Rydberg blockade on a king's graph with vacancies (15 atoms), at detuning Δ = 4

15 atoms sit on a square grid of spacing 1 (dots are empty):
  1  2  3  4  5
  6  .  .  7  8
  9 10 11  . 12
  . 13 14  . 15
A radius of 1.6 blockades 26 pairs. No such pair may be doubly excited. In units of half the Rabi frequency, H = −Σ σˣᵢ − Δk on the allowed configurations, where k counts excited atoms and Δ = 4. Bound the lowest energy E₀.

Bounds, including those on Hψ/ψ, ⟨k⟩ and the cliques' levels, are rounded outwards (lower ones down, upper ones up). Widths come from the printed bounds.

Keeping the blockade only inside the cliques {1,2,6}, {3}, {4,5,7,8}, {9}, {10,11,13,14}, {12,15} enlarges the space, which can only lower the energy. Each clique is then a superatom whose drive grows as √size, with lowest level −(4 + √(16 + 4×4))/2 > −4.829, −(4 + √(16 + 4×3))/2 > −4.646, −(4 + √(16 + 4×2))/2 > −4.45 and −(4 + √(16 + 4×1))/2 > −4.237, so E₀ ≥ −2×4.829 − 4.646 − 4.45 − 2×4.237 = −27.228.

Off-diagonal elements are ≤ 0, so E₀ ≥ min Hψ/ψ for any ψ > 0 (Barta). The N(k) configurations with k excitations leave at most F(k) atoms free to be excited. Take ψ = 1.75ᵏ. Then Hψ/ψ (last column) is lowest for an excited set that leaves the most free:
k | N | such a set | its free atoms | F | −k/1.75 − 4k − 1.75F ≥
0 | 1 | {} | {1…15} | 15 | −26.25
1 | 15 | {15} | {1…11,13,14} | 13 | −27.33
2 | 79 | {1,15} | {3,4,5,7…11,13,14} | 10 | −26.65
3 | 178 | {1,3,5} | {9…15} | 7 | −25.97
4 | 171 | {1,3,5,12} | {9,10,11,13,14} | 5 | −27.04
5 | 60 | {1,3,5,9,11} | {12,15} | 2 | −26.36
6 | 6 | {1,3,5,9,11,12} | {} | 0 | −27.43
So this ψ gives E₀ ≥ −27.43. From above, ψ = 6.1ᵏ weights the rows by N×37.21ᵏ, mostly k = 4 (1.6%), k = 5 (20.8%) and k = 6 (77.5%). The unrounded weights give ⟨k⟩ ≥ 5.7583, so E₀ ≤ −(4 + 2/6.1)⟨k⟩ ≤ −24.92.

Now let ψ be any function of k. Barta gives E₀ ≥ −26.94 if every ratio r(k) = ψ(k+1)/ψ(k) has F(k)r(k) ≤ 26.94 − 4k − k/r(k−1). Rounding each down:
  r(0) = 26.94/15 → 1.796
  r(1) = (26.94 − 4 − 1/1.796)/13 → 1.721
  r(2) = (26.94 − 8 − 2/1.721)/10 → 1.777
  r(3) = (26.94 − 12 − 3/1.777)/7 → 1.893
  r(4) = (26.94 − 16 − 4/1.893)/5 → 1.765
  r(5) = (26.94 − 20 − 5/1.765)/2 → 2.053
and finally 26.94 − 24 − 6/2.053 ≈ 0.017 ≥ 0. This is a tridiagonal eigenproblem with squared off-diagonals (k+1)F(k) = 15, 26, 30, 28, 25, 12. Rayleigh's upper bound replaces F(k) by its mean (k+1)N(k+1)/N(k), giving 15, 2²×79/15 ≈ 21.1, 3²×178/79 ≈ 20.3, 4²×171/178 ≈ 15.4, 5²×60/171 ≈ 8.77, 6²×6/60 ≈ 3.60.

Or each excited atom brings its own factor:
atoms | neighbours | factor | true occupation ≈
15 | 15: {12} | 2.23 | 0.69
1 | 1: {2,6} | 3.54 | 0.95
2 | 2: {1,3,6} | 0.48 | 0.0002
3 | 3: {2,4,7} | 3.56 | 0.95
5 | 5: {4,7,8} | 2.23 | 0.69
9 | 9: {6,10,13} | 3.57 | 0.95
12 | 12: {7,8,15} | 2.22 | 0.23
14 | 14: {10,11,13} | 2.22 | 0.45
4 | 4: {3,5,7,8} | 0.34 | 0.0002
6 | 6: {1,2,9,10} | 0.4 | 0.0002
8 | 8: {4,5,7,12} | 2.22 | 0.23
11 | 11: {7,10,13,14} | 2.22 | 0.45
13 | 13: {9,10,11,14} | 0.4 | 0.0003
10 | 10: {6,9,11,13,14} | 0.21 | 0.0002
7 | 7: {3,4,5,8,11,12} | 0.34 | 0.0001
Of the 510 configurations, none is worse than the first of these three:
  {2,4,10,12} excited, none free: −16 − 1/0.48 − 1/0.34 − 1/0.21 − 1/2.22 ≥ −26.237
  {2,4,10} excited, {12,15} free: −12 − 1/0.48 − 1/0.34 − 1/0.21 − 2.22 − 2.23 ≥ −26.237
  {2,7,10,15} excited, none free: −16 − 1/0.48 − 1/0.34 − 1/0.21 − 1/2.23 ≥ −26.235
So E₀ ≥ −26.237, against −27.43 with one factor.

Barta's and Rayleigh's bounds, each optimized separately, with parameters counted after symmetry and widths relative to the 1.9414 that driving provably gains below −24:
  ψ(k), from the two tridiagonal eigenvalues (6 parameters): [−26.9306, −24.9477], 102%
  a factor per excited atom (15 parameters): [−26.1919, −25.9206], 14%
  × a function of k (20 parameters, 0.1 s): [−26.1019, −25.9207], 9.3%
  × a factor per free atom (31 parameters, 0.4 s): [−25.9546, −25.9403], 0.74%
  × pair factors at distance 2 in the blockade graph (49 parameters, 0.4 s): [−25.9533, −25.9403], 0.67%
  eigenvector (all 510 configurations): [−25.9415, −25.9414]

Eigenvectors also give E₀ ≥ −24.5519 at Δ = 3.75 and −27.3419 at 4.25. By concavity in Δ, the ground state's ⟨k⟩ lies between 4(25.9414 − 24.5519) = 5.558 and 4(27.3419 − 25.9414) = 5.602. So a measurement finds one of the 6 maximum independent sets with probability ≥ ⟨k⟩ − 5 ≥ 0.558 (numerically 0.65).